Ground-state bootstrap of a soft mode with two components

On the whole of ℝ², with ħ = 1, H = ½(p_x² + p_y²) + V and
  V = 0.5(x² + y²) + (x² + y²)² + 2x²y² − 0.5(x + y) + (x³ − 3xy²).
Bound the ground energy E₀ on both sides.

Bounds, including derived ones, are rounded outwards (lower ones down, upper ones up). Widths, growth factors and percentages come from the printed numbers, and keep two significant digits.

Expanded, V = x⁴ + 4x²y² + y⁴ + x³ − 3xy² + 0.5x² + 0.5y² − 0.5x − 0.5y. The partial derivatives of V are
  V_x = 4x³ + 8xy² + 3x² − 3y² + x − 0.5
  V_y = 8x²y + 4y³ − 6xy + y − 0.5
Stationarity, ⟨[H, O]⟩ = 0, gives
  O = xp_x: ⟨p_x²⟩ = 4⟨x⁴⟩ + 8⟨x²y²⟩ + 3⟨x³⟩ − 3⟨xy²⟩ + ⟨x²⟩ − 0.5⟨x⟩
  O = yp_y: ⟨p_y²⟩ = 8⟨x²y²⟩ + 4⟨y⁴⟩ − 6⟨xy²⟩ + ⟨y²⟩ − 0.5⟨y⟩
  O = p_x: 4⟨x³⟩ + 8⟨xy²⟩ + 3⟨x²⟩ − 3⟨y²⟩ + ⟨x⟩ − 0.5 = 0
  O = p_y: 8⟨x²y⟩ + 4⟨y³⟩ − 6⟨xy⟩ + ⟨y⟩ − 0.5 = 0
So E₀ = ⟨ε⟩, with ε = 3x⁴ + 12x²y² + 3y⁴ + 2.5x³ − 7.5xy² + x² + y² − 0.75x − 0.75y.

Every state has ⟨O†O⟩ ≥ 0, and the ground state also has ⟨O†[H, O]⟩ ≥ 0, as O cannot lower its energy. For O = ∂_x + W, with a polynomial W, these are ⟨P⟩ ≥ 0 and ⟨N⟩ ≥ 0, where
  P = xV_x + W² − W_x, N = ½V_xx − 2WV_x + 0.5|∇W|², and likewise in the other variables.

From below:
  O = ∂_x − 0.5 + 1.8x − 0.2y + 0.7x² + 0.1xy + 0.5y²: P₁ = 4.49x⁴ + 0.14x³y + 8.71x²y² + 0.1xy³ + 0.25y⁴ + 5.52x³ + 0.08x²y − 1.24xy² − 0.2y³ + 3.54x² − 0.82xy − 0.46y² − 3.7x + 0.1y − 1.55
  O = ∂_y − 0.3 + 1.8y + 0.2x² − 2xy + 0.2y²: P₂ = 0.04x⁴ − 0.8x³y + 12.08x²y² − 0.8xy³ + 4.04y⁴ + 0.72x²y − 13.2xy² + 0.72y³ − 0.12x² + 1.2xy + 4.12y² + 2x − 1.98y − 1.71
  ε − 0.5P₁ − 0.5P₂ = 0.735x⁴ + 0.33x³y + 1.605x²y² + 0.35xy³ + 0.855y⁴ − 0.26x³ − 0.4x²y − 0.28xy² − 0.26y³ − 0.71x² − 0.19xy − 0.83y² + 0.1x + 0.19y + 1.63
This equals 1.37 + vᵀGv, where the positive pivots of G's Gaussian elimination show that it is a sum of squares:
  v = (y², xy, x², y, x, 1), G = [0.855, 0.175, 0.66, −0.13, −0.085, −0.45; 0.175, 0.285, 0.165, −0.055, −0.038, −0.11; 0.66, 0.165, 0.735, −0.162, −0.13, −0.39; −0.13, −0.055, −0.162, 0.07, 0.015, 0.095; −0.085, −0.038, −0.13, 0.015, 0.07, 0.05; −0.45, −0.11, −0.39, 0.095, 0.05, 0.26], pivots ≈ 0.86, 0.25, 0.22, 0.032, 0.034, 0.0084
Hence E₀ ≥ 1.37.

From above:
  O = ∂_x + 3.2x: N₃ = −25.6x⁴ − 51.2x²y² − 19.2x³ + 19.2xy² − 0.4x² + 4y² + 6.2x + 5.62
  O = ∂_y + 3.5y: N₄ = −56x²y² − 28y⁴ + 42xy² + 4x² − y² − 3x + 3.5y + 6.625
  −ε − 0.16N₃ − 0.14N₄ − 0.12V_x − 0.08V_y = 1.096x⁴ + 4.032x²y² + 0.92y⁴ + 0.092x³ − 0.64x²y − 2.412xy² − 0.32y³ − 1.856x² + 0.48xy − 1.14y² + 0.058x + 0.18y − 1.7267
This equals −2.7 + vᵀGv:
  v = (y², xy, x², y, x, 1), G = [0.92, 0, 0.82, −0.16, −0.11, −0.87; 0, 2.392, 0, −1.096, −0.18, 0.13; 0.82, 0, 1.096, −0.14, 0.046, −0.98; −0.16, −1.096, −0.14, 0.6, 0.11, 0.09; −0.11, −0.18, 0.046, 0.11, 0.104, 0.029; −0.87, 0.13, −0.98, 0.09, 0.029, 0.9733], pivots ≈ 0.92, 2.4, 0.37, 0.070, 0.020, 0.017
Hence E₀ ≤ 2.7.

Give weight 1 to x and y and weight 2 to each momentum. Both conditions, for all O up to a total weight, and stationarity, for products of two such O, form a semidefinite program in the moments. Its least and greatest ⟨H⟩ bound E₀, and its duals are checked exactly. The width between the bounds is relative to the zero-point energy, E₀ − min V ≈ 2.01.

constraints | free moments | lower | upper | width | seconds
⟨V⟩ with position moments only | 14 | −0.2678 | none | — | 0.02
weight 2, without ⟨O†[H, O]⟩ ≥ 0 | 11 | 1.43 | none | — | 0.02
weight 2 (8 operators) | 17 | 1.43 | 2.50 | 0.53 | 0.04
weight 3 (16 operators) | 35 | 1.7335 | 1.782 | 0.024 | 0.1
weight 4 (30 operators) | 52 | 1.739985 | 1.74074 | 3.8×10⁻⁴ | 0.5
weight 5 (50 operators) | 85 | 1.74001972 | 1.74002077 | 5.2×10⁻⁷ | 3
weight 6 (80 operators) | 115 | 1.74001978 | 1.74001979 | 5.0×10⁻⁹ | 9

Trial states give E₀ ≤ 1.768 (Hartree product) and E₀ ≤ 1.74001979 (44 oscillator states a variable). The bootstrap's upper bound passes the first at weight 4.

With constraints left out at weight 4, each bound's distance from the opposite end of the best interval, [1.74001978, 1.74001979], grows by the factor in brackets:

restriction | lower | upper
no O above weight 2 mixes variables | 1.721 (×550) | 1.815 (×100)
⟨O†O⟩ only without momenta | 1.56 (×5200) | 1.85 (×150)
⟨O†[H, O]⟩ ≥ 0 only to weight 3, stationarity kept | 1.7354 (×130) | 1.781 (×57)
⟨O†O⟩ only to weight 3 | 1.7382 (×52) | 1.755 (×21)
no O of weight 4 acts on x | 1.7369 (×90) | 1.762 (×31)

The same constraints bound other means. The further columns are uncertified.

mean of | certified at weight 4 | a loose optimum at weight 2, without ⟨O†[H, O]⟩ ≥ 0 | Hartree product state
x | [0.09641, 0.09699] | 0.093 | 0.11
y | [0.11400, 0.11443] | 0.092 | 0.11
x² | [0.22668, 0.22715] | 0.26 | 0.22
y² | [0.24908, 0.24958] | 0.31 | 0.24
xy | [0.01877, 0.01906] | 0.024 | 0.012
x⁴ | [0.14381, 0.14431] | 0.15 | 0.14
p_x² | [1.1966, 1.1980] | 0.99 | 1.22

The variance of x is at least 0.217, so the dipole sum rule makes its polarizability at least 4 × 0.217² ≥ 0.188. A Gaussian with variances 0.2 and 0.23, centred at (0.11, 0.1), gives E₀ ≤ 1.7886, above the best upper bound by 2.4% of the zero-point energy. The harmonic approximation min V + ½Σω, with min V ≈ −0.2677 and ω ≈ 1.715, 2.465, gives 1.8223, which is provably too high.